Choosing operators to bound an ionization energy: 7 electrons in 5 orbitals of the methylperoxyl radical with its C–O2 bond stretched to 2.30 Å

The methylperoxyl radical (CH₃O₂, SMILES CO[O], with its heavy atoms numbered from the left), with its C–O2 bond stretched from 1.41 to 2.30 Å. Its heavy atoms lie in the xy plane. Bond lengths in Å: O2–O3 1.30. We keep 7 electrons in 5 localized ROHF/cc-pVDZ orbitals of the doublet, and freeze the other 18. Filled in the mean field: 1 = πz(O2–O3), 2 = p(O3), 3 = σ(C–O2). Half filled: 4 = πz*(O2–O3). Empty: 5 = σ*(C–O2).

Let a_p and b_p remove an up and a down electron from orbital p, and E_pq = a_p†a_q + b_p†b_q. Then H = Σ h_pq E_pq + ½ Σ (pq|rs) (E_pq E_rs − δ_qr E_ps) is defined by these rounded integrals, with h_pq = h_qp and (pq|rs) = (qp|rs) = (rs|pq). Any others are set to zero. That can drop small repulsion integrals, apart from their mean field, which we add to h. With that and the rounding, this H is only a model of the active space. Energies are in millihartree.
h11 = −3521, h22 = −3355, h33 = −3106, h44 = −3345, h55 = −2195, h14 = 52, h23 = −246, h25 = −200, h35 = 701
(11|11) = 675, (11|22) = 410, (11|33) = 535, (11|44) = 480, (11|55) = 372, (22|22) = 759, (22|33) = 316, (22|44) = 660, (22|55) = 269, (33|33) = 587, (33|44) = 353, (33|55) = 456, (44|44) = 713, (44|55) = 279, (55|55) = 507
(12|12) = 7, (13|13) = 28, (14|14) = 119, (15|15) = 11, (23|23) = 8, (24|24) = 33, (25|25) = 33, (34|34) = 6, (35|35) = 161, (45|45) = 4
(11|14) = 108, (11|23) = 34, (11|25) = 14, (11|35) = −181, (22|14) = −126, (22|23) = 25, (22|25) = 107, (22|35) = −64, (33|14) = 101, (33|23) = 17, (33|25) = −23, (33|35) = −128, (44|14) = −112, (44|23) = 25, (44|25) = 86, (44|35) = −92, (55|14) = 54, (55|23) = −12, (55|25) = −45, (55|35) = 26
(12|13) = 3, (12|24) = −14, (12|45) = −4, (13|15) = −16, (13|34) = 12, (13|45) = −8, (14|23) = 3, (14|25) = −36, (14|35) = −50, (15|24) = −3, (15|34) = −7, (15|45) = 4, (23|25) = 7, (23|35) = −29, (24|45) = 7, (25|35) = −23, (34|45) = −4

Let E₁ be the lowest energy of this finite-basis H for 7 electrons with total spin 1/2 (sector 1), and E₂ that for 6 electrons with total spin 0 (sector 2), in the same orbitals. To bound E₂ − E₁ we need both energies from both sides. ⟨H⟩ is linear in the moments γ_pq = ⟨E_pq⟩ and Γ(pq|rs) = ⟨E_pq E_rs⟩ − δ_qr γ_ps, the spin-free one- and two-electron reduced density matrices (RDMs). As H is real, we can take the state to be real, with γ_pq = γ_qp and Γ(pq|rs) = Γ(rs|pq) = Γ(qp|sr). Minimizing ⟨H⟩ over all values of the moments that meet a chosen set of necessary conditions is a semidefinite program, and gives a lower bound (the variational 2-RDM method, or bootstrap).

Our operators are the excitations E_pq, the triplet excitations M_pq = √6 b_p†a_q, the singlet pairs S_pq = b_q a_p + b_p a_q, the triplet pairs T_pq = √6 a_q a_p, the hole pairs S† and T†, and c_p = √2 a_p and c†. The square roots only clear fractions. Averaging a state over all directions of its spin leaves γ and Γ unchanged, so we always do so, for trial states too. Then γ and Γ determine the averages of our operators' products. Normal ordering gives
⟨E_pq†E_rs⟩ = δ_pr γ_qs + Γ(qp|rs)
⟨M_pq†M_rs⟩ = 3δ_pr γ_qs − Γ(qp|rs) − 2Γ(qs|rp)
⟨S_pq†S_rs⟩ = Γ(pr|qs) + Γ(ps|qr)
⟨T_pq†T_rs⟩ = Γ(pr|qs) − Γ(ps|qr)
For holes, add 2δ_pq w_rs + 2δ_rs w_pq − δ_ps w_rq − δ_rq w_ps to each Γ(pq|rs), where w = δ − γ.

The N-representability conditions that we impose are:
- Sum rules, two for the number of electrons and one for the total spin: in sector 1, Σ γ_pp = 7, Σ_r Γ(pq|rr) = 6γ_pq and Σ Γ(pq|qp) = −12, and in sector 2, Σ γ_pp = 6, Σ_r Γ(pq|rr) = 5γ_pq and Σ_r Γ(pr|rq) = −γ_pq.
- Box bounds: 0 ≤ γ_pp ≤ 2, 0 ≤ Γ(pp|qq) ≤ 4, and any other γ is within ±1 and Γ within ±2.
- ⟨A†A⟩ ≥ 0 for each single operator A above.
- The square O†O has ⟨O†O⟩ ≥ 0 for every real combination O of the operators in a chosen basis, so that their moment matrix ⟨A†B⟩ is positive semidefinite. It has a block for each type of operator, and the constant 1 counts as type E. Complete blocks give the P (S, T), Q (S†, T†) and G (E, M) conditions.

This H is small enough to diagonalize, so we do that first. To make a trial state for each sector, we take the main kets of its exact lowest state, and optimize and round their amplitudes. Each trial state, which we don't normalize, gives an upper bound. In its kets, pq creates the singlet pair a_p†b_q† + a_q†b_p†, pp creates a_p†b_p†, and a lone p creates a_p†.
ψ₁ = 100|11 22 33 4⟩ − 26|11 22 55 4⟩ − 16|25 33 44 1⟩ − 14|11 25 33 4⟩ − 12|11 23 55 4⟩ + 11|11 22 35 4⟩ + 9|22 33 44 1⟩ − 7|11 33 55 4⟩ − 7|23 44 55 1⟩ + 6|11 22 34 5⟩ − 6|33 44 55 1⟩ − 4|11 24 33 5⟩ − 4|22 35 44 1⟩
Its energy is U₁ ≈ −13566.849, and its correlation energy, counted from its first ket, is 65. The orbitals hold 1.94, 1.89, 1.84, 1.06 and 0.27 electrons.

ψ₂ = 100|11 22 33⟩ − 44|14 22 33⟩ − 25|22 33 44⟩ − 23|11 22 35⟩ + 14|14 22 35⟩ + 10|11 25 33⟩ − 8|11 33 44⟩ − 6|11 23 44⟩ + 6|22 35 44⟩ − 3|11 22 44⟩ − 3|11 22 55⟩ − 3|14 25 33⟩ − 3|25 33 44⟩ − 2|14 22 55⟩
Its energy is U₂ ≈ −13200.170, and its correlation energy, counted from the determinant of its most occupied natural orbitals, is 90. The orbitals hold 1.64, 1.97, 1.88, 0.38 and 0.13 electrons. We also solve each sector with complete blocks beforehand, and use those bounds and the exact energies to decide when to stop.

Each sector's gap is its U minus its lower bound, a gain is a rise of that bound, and the window on E₂ − E₁ is the sum of the two gaps. We use one basis for both sectors. We start with the operators that come nearest to annihilating ψ₁:
Block E: E12, E15
Block M: M12, M15
Block S†: S11†, S13†, S14†, S22†, S24†, S44†
Block T†: T13†, T14†, T23†, T25†, T35†
The bounds are then −19443 and −19306.

At each step we look for single operators or groups of up to three that would rule out either sector's minimizer, and shortlist them by cheap estimates that use the trial states. We try each candidate by solving both sectors again, and keep the one that narrows the window most per operator. Those that we show or work through are picked afterwards: the winner, the best for each sector alone, and a sample that favours the better ones. We give each with the lowest eigenvalue that its block would have at each sector's minimizer. It can gain only where that is negative. Choices are made before rounding, and ties or very near ties are broken arbitrarily. Gains, losses and computed bounds follow from the rounded gaps, so a very small gain or loss shows as zero. Moments, matrix entries, weights and other diagnostics are each rounded from unrounded values, so they can disagree in the last digits, or show as zero when small. Numbers are computed in floating point unless they are called proved. Proved bounds are rounded outwards, and their differences come from the printed numbers. By the minimizer we mean the optimal moments, taken near their analytic centre if they aren't unique.

Step 1. The gaps are 5876 and 6106. We try 22 candidates, and show 8.
The minimizer in sector 2 has Γ(11|35) = 2 (−0.68 in ψ₂; coefficient −362 in ⟨H⟩, counting every term with this moment), γ35 = −1 (−0.44 in ψ₂; coefficient 1402 in ⟨H⟩), Γ(13|51) = 2 (0.34 in ψ₂; coefficient −32 in ⟨H⟩), γ33 = 1.50, γ55 = 0.50, Γ(11|33) = 2.34, Γ(11|55) = 0.41, Γ(13|31) = −1.17 and Γ(15|51) = −0.09. For O = M13 + M15,
⟨O†O⟩ = [3γ33 − 2Γ(11|33) − Γ(13|31)] + [3γ55 − 2Γ(11|55) − Γ(15|51)] + 2[3γ35 − 2Γ(11|35) − Γ(13|51)] = 0.99 + 0.77 − 18.00 = −16.24, against 0.5 in ψ₂.
add | eigenvalue in sector 1 | in sector 2 | gain in sector 1 | in sector 2
M13 | −11 | −11 | 349 | 353
M45 | −8.5 | −5.7 | 155 | 192
S12, S24 | −2.5 | −3.3 | 72 | 173
S35, S55 | −4.0 | −3.9 | 535 | 613
S12† | −6.7 | −6.8 | 279 | 380
S25† | −6.9 | −6.9 | 511 | 490
S35† | −8.0 | −7.9 | 168 | 168
T15† | −1.0 | −3.0 | 85 | 231
We keep S25†, which puts a singlet pair into p(O3) and σ*(C–O2).

The dual solution is a certificate: it writes ⟨H⟩ as the bound plus nonnegative terms, such as weighted squares. A term's slack is its value in ψ, so the slacks add up to the gap and show where the bound, or ψ, falls short. In a tight certificate, an operator's square can therefore have a large weight only if the operator nearly annihilates ψ. A certificate's split into squares isn't unique, so squares that we quote in different places can come from different splits.

Step 2. The gaps are 5365 and 5616. We try 21 candidates, and show 8.
Sector 2. Slack in each block or other part of the certificate, leaving out any that rounds to zero: box bounds 5404, single operators 138, M 7, S† 62, T† 5.
Sector 2. Terms with most slack, taking at most one from each block: 228(2 − Γ(14|22)) has 661; 308(2 + Γ(35|55)) has 616.
The minimizer in sector 2 has Γ(11|35) = 2 (−0.68 in ψ₂; coefficient −362 in ⟨H⟩), γ35 = −1 (−0.44 in ψ₂; coefficient 1402 in ⟨H⟩), Γ(13|51) = 2 (0.34 in ψ₂; coefficient −32 in ⟨H⟩), γ33 = 1.50, γ55 = 0.50, Γ(11|33) = 2.77, Γ(11|55) = 0.82, Γ(13|31) = −1.38 and Γ(15|51) = −0.35. For O = M13 + M15,
⟨O†O⟩ = [3γ33 − 2Γ(11|33) − Γ(13|31)] + [3γ55 − 2Γ(11|55) − Γ(15|51)] + 2[3γ35 − 2Γ(11|35) − Γ(13|51)] = 0.34 + 0.21 − 18.00 = −17.45, against 0.5 in ψ₂.
add | eigenvalue 1 | eigenvalue 2 | gain 1 | gain 2
E31 | −2.7 | −2.5 | 67 | 64
M13 | −11 | −13 | 345 | 392
M42 | −6.2 | −7.2 | 134 | 235
S12, S24 | −3.1 | −3.6 | 74 | 187
S24, S45 | −2.9 | −3.6 | 41 | 368
S33†, S55† | −14 | −14 | 695 | 673
S34† | −3.6 | −3.1 | 84 | 63
S45† | −5.2 | −5.7 | 130 | 590
We keep M13, which moves an electron from σ(C–O2) to πz(O2–O3) and flips its spin.

Step 3. The gaps are 5020 and 5224. We try 21 candidates, and show 9.
Sector 2. The off-diagonal moments that lower the minimizer's energy most, relative to ψ₂, are Γ(14|22) = 2 (−0.90 in ψ₂; coefficient −252 in ⟨H⟩), Γ(33|35) = 2 (−0.44 in ψ₂; coefficient −256 in ⟨H⟩), Γ(11|35) = 0.94 (−0.68 in ψ₂; coefficient −362 in ⟨H⟩) and γ23 = 1 (0.05 in ψ₂; coefficient −492 in ⟨H⟩).
The minimizer in sector 1 has Γ(23|23) = −2 (0.03 in ψ₁; coefficient 8 in ⟨H⟩) and Γ(25|25) = −2 (−0.12 in ψ₁; coefficient 33 in ⟨H⟩). For A = S22†, B = S33† and C = S55†,
⟨A†A⟩ = 4 − 4γ22 + 2Γ(22|22) = 0.04
⟨A†B⟩ = 2Γ(23|23) = −4, ⟨B†B⟩ = 4 − 4γ33 + 2Γ(33|33) = 0
⟨A†C⟩ = 2Γ(25|25) = −4, ⟨B†C⟩ = 2Γ(35|35) = −4, ⟨C†C⟩ = 4 − 4γ55 + 2Γ(55|55) = 0
So O = A + B + C has ⟨O†O⟩ = −24, against 1.5 in ψ₁.
add | eigenvalue 1 | eigenvalue 2 | gain 1 | gain 2
E14, E22, E35 | −3.0 | −3.4 | 345 | 541
M45 | −10 | −8.6 | 193 | 242
S23, S35, S55 | −6.7 | −6.3 | 550 | 656
S12† | −5.1 | −4.8 | 251 | 312
S15† | −4.0 | −4.0 | 37 | 43
S33† | −8.8 | −8.6 | 247 | 246
S33†, S55† | −15 | −14 | 806 | 678
S35† | −8.0 | −8.0 | 171 | 196
S45† | −5.3 | −5.3 | 125 | 570
We keep S33† and S55†. The new certificate in sector 1 has S55† in the square of S33† + 0.78 S55† − 0.7 S25† + 0.2 S22† + …, with weight 52, and its cross terms with S55† supply all of the coefficient 161 of Γ(35|35) in ⟨H⟩.

Step 4. The gaps are 4214 and 4546. We try 22 candidates, and show 8.
Sector 1. Slack by part: box bounds 4071, single operators 92, M 10, S† 40, T† 1.
Sector 1. Terms with most slack: 228(2 − Γ(14|22)) has 497; 236(2 + Γ(35|55)) has 454; 226(2 + Γ(14|33)) has 401.
The minimizer in sector 2 has Γ(35|55) = −2 (0.00 in ψ₂; coefficient 52 in ⟨H⟩), Γ(33|55) = 0.44, Γ(35|53) = −0.44 and Γ(55|55) = 0.15. For O = S35 + S55,
⟨O†O⟩ = [Γ(33|55) + Γ(35|53)] + 2Γ(55|55) + 4Γ(35|55) = 0.00 + 0.30 − 8.00 = −7.70, against 0.25 in ψ₂.
add | eigenvalue 1 | eigenvalue 2 | gain 1 | gain 2
M14, M35, M55 | −12 | −6.9 | 478 | 528
M42, M45 | −15 | −13 | 462 | 650
M45 | −10 | −7.8 | 185 | 239
M54 | −3.8 | −4.7 | 54 | 48
S35, S55 | −4.0 | −3.9 | 400 | 563
S12† | −4.7 | −4.6 | 269 | 314
S35† | −10 | −10 | 617 | 678
T15† | −2.9 | −4.5 | 116 | 173
We keep S35†, which puts a singlet pair into σ(C–O2) and σ*(C–O2). The new certificate in sector 2 has S35† in the square of S35† + 0.27 S55† − 0.2 S33† − 0.18 S25† + …, with weight 164, and its cross terms with S35† supply −129 of the coefficient −256 of Γ(33|35) in ⟨H⟩.

Step 5. The gaps are 3597 and 3868. We try 22 candidates, and show 8.
The minimizer in sector 2 has Γ(14|22) = 2 (−0.90 in ψ₂; coefficient −252 in ⟨H⟩) and Γ(25|44) = −2 (0.05 in ψ₂; coefficient 172 in ⟨H⟩). For A = S24†, B = S12† and C = S45†,
⟨A†A⟩ = 2 − γ22 − γ44 + Γ(22|44) + Γ(24|42) = 0
⟨A†B⟩ = −γ14 + Γ(12|24) + Γ(14|22) = 4.65, ⟨B†B⟩ = 2 − γ11 − γ22 + Γ(11|22) + Γ(12|21) = 0
⟨A†C⟩ = −γ25 + Γ(24|45) + Γ(25|44) = −4.80, ⟨B†C⟩ = Γ(14|25) + Γ(15|24) = 4, ⟨C†C⟩ = 2 − γ44 − γ55 + Γ(44|55) + Γ(45|54) = 0.70
So O = A − 0.9B + 0.9C has ⟨O†O⟩ = −23, against 1.0 in ψ₂.
add | eigenvalue 1 | eigenvalue 2 | gain 1 | gain 2
E45 | −2.8 | −2.6 | 32 | 44
M42, M45 | −14 | −13 | 523 | 492
S12, S24 | −2.8 | −3.4 | 77 | 173
S12†, S45† | −8.7 | −9.2 | 416 | 822
S23† | −6.4 | −6.8 | 307 | 185
S45† | −5.7 | −5.9 | 123 | 488
T12† | −4.6 | −3.6 | 9 | 7
T15† | −4.6 | −2.8 | 172 | 63
We keep S12† and S45†.

Step 6. The gaps are 3181 and 3046. We try 22 candidates, and show 6.
Sector 2. Off the diagonal, the energy is lowered most by γ35 = −1 (−0.44 in ψ₂; coefficient 1402 in ⟨H⟩), Γ(14|22) = 2 (−0.90 in ψ₂; coefficient −252 in ⟨H⟩), γ23 = 1 (0.05 in ψ₂; coefficient −492 in ⟨H⟩) and Γ(14|33) = −2 (−0.85 in ψ₂; coefficient 202 in ⟨H⟩).
The minimizer in sector 1 has Γ(12|24) = −2 (0.08 in ψ₁; coefficient −28 in ⟨H⟩) and Γ(14|22) = 1.58 (−0.18 in ψ₁; coefficient −252 in ⟨H⟩). For A = T12†, B = T24† and C = T45†,
⟨A†A⟩ = 6 − 3γ11 − 3γ22 + Γ(11|22) − Γ(12|21) = 0
⟨A†B⟩ = 3γ14 + Γ(12|24) − Γ(14|22) = −5.40, ⟨B†B⟩ = 6 − 3γ22 − 3γ44 + Γ(22|44) − Γ(24|42) = 0
⟨A†C⟩ = Γ(14|25) − Γ(15|24) = 4, ⟨B†C⟩ = 3γ25 + Γ(24|45) − Γ(25|44) = 4.36, ⟨C†C⟩ = 6 − 3γ44 − 3γ55 + Γ(44|55) − Γ(45|54) = 2.69
So O = A + B − 0.7C has ⟨O†O⟩ = −21, against 1.1 in ψ₁.
add | eigenvalue 1 | eigenvalue 2 | gain 1 | gain 2
E42 | −2.1 | −2.2 | 327 | 362
E43 | −2.4 | −1.5 | 135 | 89
M14, M25, M35 | −10 | −10 | 276 | 366
M21, M31, M54 | −11 | −11 | 367 | 290
M45 | −10 | −7.6 | 249 | 150
T12†, T24†, T45† | −8.6 | −8.3 | 1386 | 795
We keep T12†, T24† and T45†.

Step 7. The gaps are 1795 and 2251. We try 23 candidates, and show 5.
The minimizer in sector 2 has Γ(14|52) = 2 (−0.09 in ψ₂; coefficient −72 in ⟨H⟩) and Γ(12|54) = 2 (0.04 in ψ₂; coefficient −8 in ⟨H⟩). For A = M12 and B = M45,
⟨A†A⟩ = 3γ22 − 2Γ(11|22) − Γ(12|21) = 0.08
⟨A†B⟩ = −Γ(12|54) − 2Γ(14|52) = −6, ⟨B†B⟩ = 3γ55 − 2Γ(44|55) − Γ(45|54) = 0
So O = A + B has ⟨O†O⟩ = −12, against 1.6 in ψ₂.
add | eigenvalue 1 | eigenvalue 2 | gain 1 | gain 2
M31, M34 | −8.3 | −10 | 156 | 273
M45 | −8.5 | −9.3 | 310 | 384
S34† | −4.9 | −5.5 | 110 | 355
T15† | −5.4 | −3.3 | 204 | 104
T34† | −3.5 | −4.2 | 3 | 414
We keep M45, which moves an electron from σ*(C–O2) to πz*(O2–O3) and flips its spin.

Step 8. The gaps are 1485 and 1867. We try 22 candidates, and show 9.
Sector 1. Slack by part: box bounds 1287, single operators 65, E 1, M 22, S† 59, T† 51.
Sector 1. Terms with most slack: 264(1 − γ23) has 243; 95(2 − Γ(23|35)) has 173.
Sector 1. Off the diagonal, the energy is lowered most by γ35 = −1 (0.05 in ψ₁; coefficient 1402 in ⟨H⟩), γ23 = 1 (0.08 in ψ₁; coefficient −492 in ⟨H⟩), Γ(14|33) = −2 (−0.22 in ψ₁; coefficient 202 in ⟨H⟩) and Γ(25|44) = −1.26 (−0.19 in ψ₁; coefficient 172 in ⟨H⟩).
The minimizer in sector 2 has γ14 = 0.84 (−0.45 in ψ₂; coefficient 104 in ⟨H⟩) and Γ(13|54) = −2 (−0.07 in ψ₂; coefficient −16 in ⟨H⟩). For A = T13†, B = T15† and C = T34†,
⟨A†A⟩ = 6 − 3γ11 − 3γ33 + Γ(11|33) − Γ(13|31) = 0.08
⟨A†B⟩ = −3γ35 + Γ(11|35) − Γ(13|51) = 3.17, ⟨B†B⟩ = 6 − 3γ11 − 3γ55 + Γ(11|55) − Γ(15|51) = 0
⟨A†C⟩ = 3γ14 + Γ(13|34) − Γ(14|33) = 3.03, ⟨B†C⟩ = Γ(13|54) − Γ(14|53) = −3.07, ⟨C†C⟩ = 6 − 3γ33 − 3γ44 + Γ(33|44) − Γ(34|43) = 0
So O = A − B − C has ⟨O†O⟩ = −18, against 0.5 in ψ₂.
add | eigenvalue 1 | eigenvalue 2 | gain 1 | gain 2
E13, E45 | −4.6 | −3.7 | 308 | 221
E32, E55 | −1.4 | −1.7 | 189 | 184
E45 | −2.4 | −2.5 | 108 | 113
M43 | −3.8 | −2.8 | 33 | 34
S15† | −1.2 | −2.0 | 107 | 152
S23† | −7.0 | −7.6 | 334 | 237
T15† | −7.1 | −4.5 | 286 | 138
T15†, T34† | −8.6 | −8.1 | 396 | 813
T34† | −3.7 | −4.6 | 14 | 284
We keep T15† and T34†. The new certificate in sector 2 has T15† in the square of T15† − 0.66 T13† + 0.46 T45† − 0.43 T12† + …, with weight 82, and its cross terms with T15† supply 324 of the coefficient 1402 of γ35 in ⟨H⟩.

Step 9. The gaps are 1089 and 1054. We try 25 candidates, and show 6.
The minimizer in sector 2 has Γ(12|13) = −2 (−0.02 in ψ₂; coefficient 6 in ⟨H⟩), γ11 = 1.71, γ22 = 1.29, γ33 = 1.45, Γ(11|11) = 1.44, Γ(22|33) = 1.65 and Γ(23|32) = −0.91. For O = S11† + S23†,
⟨O†O⟩ = [4 − 4γ11 + 2Γ(11|11)] + [2 − γ22 − γ33 + Γ(22|33) + Γ(23|32)] + 4Γ(12|13) = 0.04 + 0.00 − 8.00 = −7.96, against 0.11 in ψ₂.
add | eigenvalue 1 | eigenvalue 2 | gain 1 | gain 2
E34 | −0.026 | −0.31 | 0 | 1
E43 | 0.12 | −0.085 | 0 | 6
M31 | −5.5 | −5.2 | 13 | 12
M34 | −0.35 | −0.84 | 1 | 4
S15† | −1.6 | −0.54 | 117 | 52
S23† | −8.0 | −8.0 | 374 | 273
We keep S23†, which puts a singlet pair into p(O3) and σ(C–O2). To see why S23† and S55† go together, note that S23†|11 23 55 4⟩ = −S55†|11 22 33 4⟩. These kets have amplitudes −12 and 100 in ψ₁, so they cancel in S23† − 0.12 S55†. Its square averages to 0.011 in ψ₁, against 0.063 for S23† alone. The new certificate in sector 1 has S23† in the square of S23† − 0.41 S35† + 0.27 S22† − 0.13 S55† + …, with weight 87, and its cross terms with S23† supply all of the coefficient −46 of Γ(25|35) in ⟨H⟩.

Step 10. The gaps are 715 and 781. We try 24 candidates, and show 7.
Sector 1. Slack by part: box bounds 508, single operators 13, E 1, M 18, S† 62, T† 113.
Sector 2. Terms with most slack: the square of S35† + 0.65 S55† + 0.35 S33† − 0.28 S25† + … with weight 115 has 341; the square of T15† + 0.8 T45† + 0.57 T34† − 0.39 T13† + … with weight 69 has 302.
Sector 2. Off the diagonal, the energy is lowered most by Γ(14|22) = 1.65 (−0.90 in ψ₂; coefficient −252 in ⟨H⟩), γ35 = −0.82 (−0.44 in ψ₂; coefficient 1402 in ⟨H⟩) and Γ(14|44) = 1.48 (0.15 in ψ₂; coefficient −224 in ⟨H⟩).
The minimizer in sector 2 has Γ(35|55) = −1.42 (0.00 in ψ₂; coefficient 52 in ⟨H⟩), γ33 = 1.50, γ35 = −0.82, γ55 = 0.54, Γ(35|35) = −0.77, Γ(35|53) = 0.20 and Γ(55|55) = 0.41. For O = E55 + 0.8 E35 + 0.8 E53,
⟨O†O⟩ = [γ55 + Γ(55|55)] + 0.64[γ55 + Γ(35|53)] + 0.64[γ33 + Γ(35|53)] + 1.6Γ(35|55) + 1.6[γ35 + Γ(35|55)] + 1.28Γ(35|35) = 0.95 + 0.47 + 1.09 − 2.27 − 3.58 − 0.99 = −4.33, against 0.83 in ψ₂.
add | eigenvalue 1 | eigenvalue 2 | gain 1 | gain 2
E24, E34 | −1.8 | −0.48 | 174 | 14
E34, E54 | −1.7 | −1.5 | 154 | 80
E35, E53, E55 | −1.8 | −1.9 | 218 | 248
M24 | −0.14 | −0.011 | 1 | 0
M34 | −0.11 | −1.8 | 1 | 5
S15† | −1.6 | −0.91 | 110 | 67
S34† | −5.7 | −5.1 | 499 | 213
We keep S34†, which puts a singlet pair into σ(C–O2) and πz*(O2–O3).

Step 11. The gaps are 216.4 and 568. We try 23 candidates, and show 8.
Sector 1. Slack by part: single operators 16, M 20, S† 89, T† 91.
Sector 1. Terms with most slack: the square of T24† − 0.94 T34† − 0.57 T45† + 0.38 T12† + … with weight 54 has 87; the square of S55† − 0.88 S25† + 0.66 S35† + 0.38 S33† + … with weight 41 has 66.
The minimizer in sector 2 has Γ(35|55) = −0.78 (0.00 in ψ₂; coefficient 52 in ⟨H⟩), Γ(33|55) = 0.29, Γ(35|53) = −0.29 and Γ(55|55) = 0.07. For O = S35 + S55,
⟨O†O⟩ = [Γ(33|55) + Γ(35|53)] + 2Γ(55|55) + 4Γ(35|55) = 0.00 + 0.14 − 3.12 = −2.98, against 0.25 in ψ₂.
add | eigenvalue 1 | eigenvalue 2 | gain 1 | gain 2
E13 | 0.030 | −0.0023 | 0.0 | 0
M21 | −1.2 | −0.12 | 0.4 | 1
M42 | −0.020 | −1.0 | 1.2 | 18
M51 | −0.89 | −0.13 | 0.3 | 0
S25, S35, S55 | −0.51 | −2.1 | 6.8 | 147
S33, S35, S55 | −0.52 | −2.0 | 10.3 | 164
S35, S55 | −0.29 | −1.5 | 4.3 | 121
S15† | −2.1 | −0.26 | 23.8 | 32
We keep S35 and S55.

Step 12. The gaps are 212.1 and 447. We try 24 candidates, and show 5.
Sector 2. Slack by part: single operators 37, M 41, S 26, S† 243, T† 100.
The minimizer in sector 2 has Γ(13|54) = 0.96 (−0.07 in ψ₂; coefficient −16 in ⟨H⟩) and γ55 = 0.85 (0.13 in ψ₂). For A = S15† and B = S34†,
⟨A†A⟩ = 2 − γ11 − γ55 + Γ(11|55) + Γ(15|51) = 0
⟨A†B⟩ = Γ(13|54) + Γ(14|53) = 1.44, ⟨B†B⟩ = 2 − γ33 − γ44 + Γ(33|44) + Γ(34|43) = 0.00
So O = A − B has ⟨O†O⟩ = −2.9, against 0.28 in ψ₂.
add | eigenvalue 1 | eigenvalue 2 | gain 1 | gain 2
M14, M44 | −1.0 | −2.4 | 8.6 | 21
M24 | −0.84 | −0.91 | 0.1 | 2
M31 | −0.42 | −0.53 | 0.1 | 2
M54 | −0.83 | −1.2 | 0.1 | 3
S15† | −2.8 | −2.4 | 93.2 | 109
We keep S15†, which puts a singlet pair into πz(O2–O3) and σ*(C–O2).

With 18 operators added, the gaps are 118.9 and 338. We stop here to keep the program small. Complete blocks would leave 3.35 and 4.74.

The sum-of-squares certificate for the conditions that we chose, rounded to rational numbers and verified in exact arithmetic, proves E₁ ≥ −13685.8. These are some of its main squares:
weight | operator | slack
156 | T13† + 0.24 T12† − 0.22 T15† − 0.14 T45† + … | 3
148 | T24† + 0.56 T12† + 0.23 T34† − 0.2 T45† + … | 17
118 | S33† + 0.34 S55† + 0.23 S23† − 0.13 S25† + … | 3
70 | S35 + 0.95 S55 | 13
Since T13† puts an electron into the nearly full πz(O2–O3), it nearly annihilates ψ₁, and its square averages to only 0.016 there.
The operator T34† + 1.3 T24† puts an electron into the combination of orbitals φ3 + 1.3φ2 (where φ_p is orbital p), which already holds 1.95 electrons. So its square averages to only 0.041 in ψ₁, against 0.23 for T34† alone.
Note that S33†|11 22 55 4⟩ = S55†|11 22 33 4⟩. These kets have amplitudes −26 and 100 in ψ₁, so they cancel in S33† + 0.26 S55†. Its square averages to 0.0018 in ψ₁, against 0.22 for S33† alone.

The sum-of-squares certificate for the conditions that we chose, rounded to rational numbers and verified in exact arithmetic, proves E₂ ≥ −13539. These are some of its main squares:
weight | operator | slack
139 | S14† − 0.5 S44† + 0.29 S11† − 0.05 S22† + … | 7
118 | S35† − 0.28 S55† − 0.15 S23† + 0.13 S25† + … | 2
113 | S11† + 0.44 S44† + 0.03 S22† + … | 10
84 | T13† − 0.56 T15† − 0.42 T34† − 0.26 T45† + … | 28
The operator S14† − 0.3 S44† puts an electron into the combination of orbitals φ1 − 0.3φ4, which already holds 1.78 electrons. So its square averages to only 0.073 in ψ₂, against 0.56 for S14† alone.

With the trial states, we have proved −13686 ≤ E₁ ≤ −13566 and −13539 ≤ E₂ ≤ −13200, and so 27 ≤ E₂ − E₁ ≤ 486. In particular, sector 1 is the lower. This holds for this rounded H, and is not a bound for the real molecule. Our earlier diagonalization gave E₂ − E₁ ≈ 366.